Two proposed lower bounds for three attracting masses, 2, 5 and 9

In the 3D continuum (ħ = 1), three particles with masses 2, 5 and 9 have
H = p₁²/4 + p₂²/10 + p₃²/18 − 3/r₁₂ − 2/r₁₃ − 2/r₂₃.
E is the bottom of the spectrum at zero total momentum.
Test these claims.
(a) Replace each −g/r by its tangent in r², −3g/(2d) + gr²/(2d³), with g/d³ = 3mᵢmⱼ. All six modes then have frequency √48, so E ≥ 3√48 − 1.5·(270^(1/3) + 216^(1/3) + 540^(1/3)).
(b) With reduced masses 10/7, 18/11 and 45/14, no pair can lie below its own ground state, so E ≥ −45/7 − 36/11 − 45/7.

Final and intermediate bounds are rounded outwards (lower ones down, upper ones up) unless marked otherwise, with their coefficients rounded in the safe direction. The gap comes from the printed bounds.

1. A trial state. Any state's mean energy bounds E from above. Put r₁₂ = x + y, r₁₃ = x + z, r₂₃ = y + z, with volume r₁₂r₁₃r₂₃ dx dy dz. For the weight exp(−αx − βy − γz), let Π = αβγ. In units of 1/Π³, the overlap (the integral of 1) is 2(α + β + γ)(αβ + αγ + βγ) − 4Π, and the integral of 1/r₁₂ is 2α²β² + (α + β + γ)Π. By parts, ψ = e^(−F) has ⟨p²⟩ = ⟨∇²F⟩/2. Take ψ = exp(−r₁₂/2 − r₁₃/2 − r₂₃).
ψ² has (α, β, γ) = (2, 3, 3), Π = 18 and overlap 2·8·21 − 4·18 = 264. 1/r₁₂ gives 2·6² + 144 = 216, 1/r₁₃ gives 2·6² + 144 = 216 and 1/r₂₃ gives 2·9² + 144 = 306.
Then p₁² gives (1/2)·216 + (1/2)·216 = 216, p₂² gives (1/2)·216 + 306 = 414 and p₃² gives (1/2)·216 + 306 = 414. The kinetic energy is (1/4)·216 + 0.1·414 + (1/18)·414 = 118.4 and the net attraction is 3·216 + 2·216 + 2·306 = 1692.
Multiplying the exponents by λ gives ⟨H⟩ ≤ 0.44849λ² − 6.4090λ. At λ ≈ 7.145, E ≤ −6.4090²/(4·0.44849) ≤ −22.89.

2. A bound that holds. Each of these momenta is conjugate to its pair's separation, and is squared using p₁ + p₂ + p₃ = 0:
k₁₂ = 0.7p₁ − 0.3p₂, k₁₂² = 0.7p₁² + 0.3p₂² − 0.21p₃²
k₁₃ = 3p₁/4 − p₃/4, k₁₃² = 3p₁²/4 − 3p₂²/16 + p₃²/4
k₂₃ = p₂/2 − p₃/2, k₂₃² = −p₁²/4 + p₂²/2 + p₃²/2
The kinetic energy is at least 0.226k₁₂² + 0.162k₁₃² + 0.125k₂₃², term by term:
p₁²: 0.7·0.226 + (3/4)·0.162 − (1/4)·0.125 ≤ 1/4
p₂²: 0.3·0.226 − (3/16)·0.162 + (1/2)·0.125 ≤ 0.1
p₃²: −0.21·0.226 + (1/4)·0.162 + (1/2)·0.125 ≤ 1/18
As ak² − g/r ≥ −g²/(4a), E ≥ −(9/0.226 + 4/0.162 + 4/0.125)/4 ≥ −24.13.

3. The claims.
(a) comes to −10.13 (rounded down), and is false: the trial state lies at least 12.76 below it. −1/r is concave in r², so its tangents lie above it, and the number is an upper bound.
(b) comes to −16.13 (rounded down), and is false: the trial state lies at least 6.76 below it. At zero total momentum the pairs' kinetic energies add up to the total only with the weights (mᵢ + mⱼ)/16, which are 7/16, 11/16 and 7/8.

Result: −24.13 ≤ E ≤ −22.89. The gap is 5.4% of the trial state's total binding, 22.89.